The first gap of a non-separable three-dimensional optical lattice, without searching the zone

An atom in the infinite continuum has H = −(∂x² + 2∂y² + ∂z²) + V, of period 2π in each coordinate, with

V = −0.6 C₁ − 0.6 C₂ − 0.6 C₃ + 0.2 C₄ + 0.05 C₅ − 0.1 C₆
C₁ = cos x
C₂ = cos y
C₃ = cos z
C₄ = cos x cos y
C₅ = cos y cos z
C₆ = cos x cos y cos 2z

All quantities are dimensionless, and Eₙ(k) is the nth Bloch level. Bound Δ = min E₂(k) − max E₁(k).

Bounds are rounded outwards (lower ones down, upper ones up). Percentages and bounds on Δ come from the printed numbers.

First compare with separable potentials. For factors in [−1, 1], a product falls short of 1 by at most the sum of their shortfalls, and is at most the mean of their squares. Both bounds are exact at the origin:

−1 + cos x + cos y ≤ C₄ ≤ 1/2 + (1/4) cos 2x + (1/4) cos 2y
−1 + cos y + cos z ≤ C₅ ≤ 1/2 + (1/4) cos 2y + (1/4) cos 2z
−2 + cos x + cos y + cos 2z ≤ C₆ ≤ 1/2 + (1/6) cos 2x + (1/6) cos 2y + (1/6) cos 4z
V ≥ V₋ = −0.3 − 0.4 cos x − (1/60) cos 2x − 0.35 cos y − (1/60) cos 2y − 0.55 cos z − (1/60) cos 4z
V ≤ V₊ = 0.325 − 0.7 cos x + 0.05 cos 2x − 0.7 cos y + 0.0625 cos 2y − 0.6 cos z − 0.0875 cos 2z

Their bands are sums of one-dimensional bands, whose edges are periodic or antiperiodic levels. Leaving out the constants:

axis | V₋: band 1 starts above | V₋: band 2 starts above | V₊: band 1 ends below
x | −0.076 | 0.429 | −0.144
y | −0.031 | 0.667 | 0.127
z | −0.136 | 0.481 | −0.101

So E₁ ≤ 0.325 − 0.144 + 0.127 − 0.101 = 0.207 and, exciting along x, E₂ ≥ −0.3 + 0.429 − 0.031 − 0.136 = −0.038. These bounds overlap, so they don't decide whether there is a gap.

Next put walls at x, y, z = ±π. Every Bloch state is allowed by free (Neumann) walls, and every state within hard (Dirichlet) walls obeys any Bloch condition. So at all k, E₂ is at least the second free level N₂, and E₁ at most the first hard level D₁. The box's states separate by parity. Term by term V ≥ −(0.6×1 + 0.6×1 + 0.6×1 + 0.2×1 + 0.05×1 + 0.1×1) = −2.15, and subdividing the cell proves V ≥ v = −1.66.

The factor cosⁿ(x/2) vanishes on the walls, and has ⟨−∂x²⟩ = n²/(8n − 4) and ⟨cos hx⟩ = n!²/[(n − h)!(n + h)!]. The product with n = 2, 1 and 2 has kinetic energy 1/3 + 1/2 + 1/3, and ⟨C₁⟩ = 2/3, ⟨C₂⟩ = 1/2, ⟨C₃⟩ = 2/3, ⟨C₄⟩ = 1/3, ⟨C₅⟩ = 1/3 and ⟨C₆⟩ = 1/18. So D₁ ≤ 0.145.

N₂ is the least of the second all-even free level and the other parities' lowest ones.

In large bases of sines and cosines, Ritz's method and a Schur complement, with V ≥ −1.66 on the omitted functions, give:

walls | first function | its energy | lowest level | second level
free | 1 | 0 | [−0.377, −0.376] | [0.862, 0.863]
free | sin(z/2) | 0.55 | [0.272, 0.273] | –
free | sin(y/2) | 0.8 | [0.408, 0.409] | –
free | sin(x/2) | 0.55 | [0.24037, 0.24038] | –
free | sin(y/2) sin(z/2) | 1.3625 | [1.075, 1.076] | –
free | sin(x/2) sin(z/2) | 1.1 | [0.882, 0.883] | –
free | sin(x/2) sin(y/2) | 1.4 | [1.128, 1.129] | –
free | sin(x/2) sin(y/2) sin(z/2) | 1.9625 | [1.804, 1.805] | –
hard | cos(x/2) cos(y/2) cos(z/2) | 0.1625 | [0.08254, 0.08255] | –

So N₂ ≥ 0.24037, from the sin(x/2) level, D₁ ≤ 0.08255, and Δ ≥ 0.15782. Conversely, E₂ ≤ 0.24038 at k = (1/2, 0, 0) and E₁ ≥ 0.08254 at (1/2, 1/2, 1/2), so Δ ≤ 0.15784. Reflected in the walls, a box's states are Bloch states, and here the walls lose nothing within the precision. Smaller bases, with at least one function for each level, fall short of that upper bound on Δ as follows.

kinetic energy up to | free functions | N₂ ≥ | D₁ ≤ | Δ ≥ | relative shortfall | time
1 | 10 | −0.62 | 0.17 | −0.79 | 601% | 80 ms
2.5 | 26 | 0.20 | 0.17 | 0.03 | 81% | 0.2 s
5 | 59 | 0.2399 | 0.0836 | 0.1563 | 0.98% | 77 ms
10 | 138 | 0.24037 | 0.08261 | 0.15776 | 0.051% | 83 ms
20 | 343 | 0.24037 | 0.08255 | 0.15782 | 0.013% | 0.2 s

Moving one pair of walls to 0 and 2π gives N₂ ≥ −0.3 and D₁ ≤ 0.57 for x; N₂ ≥ −0.078 and D₁ ≤ 0.535 for y; N₂ ≥ −0.306 and D₁ ≤ 0.653 for z. Each of these fails to separate the bands.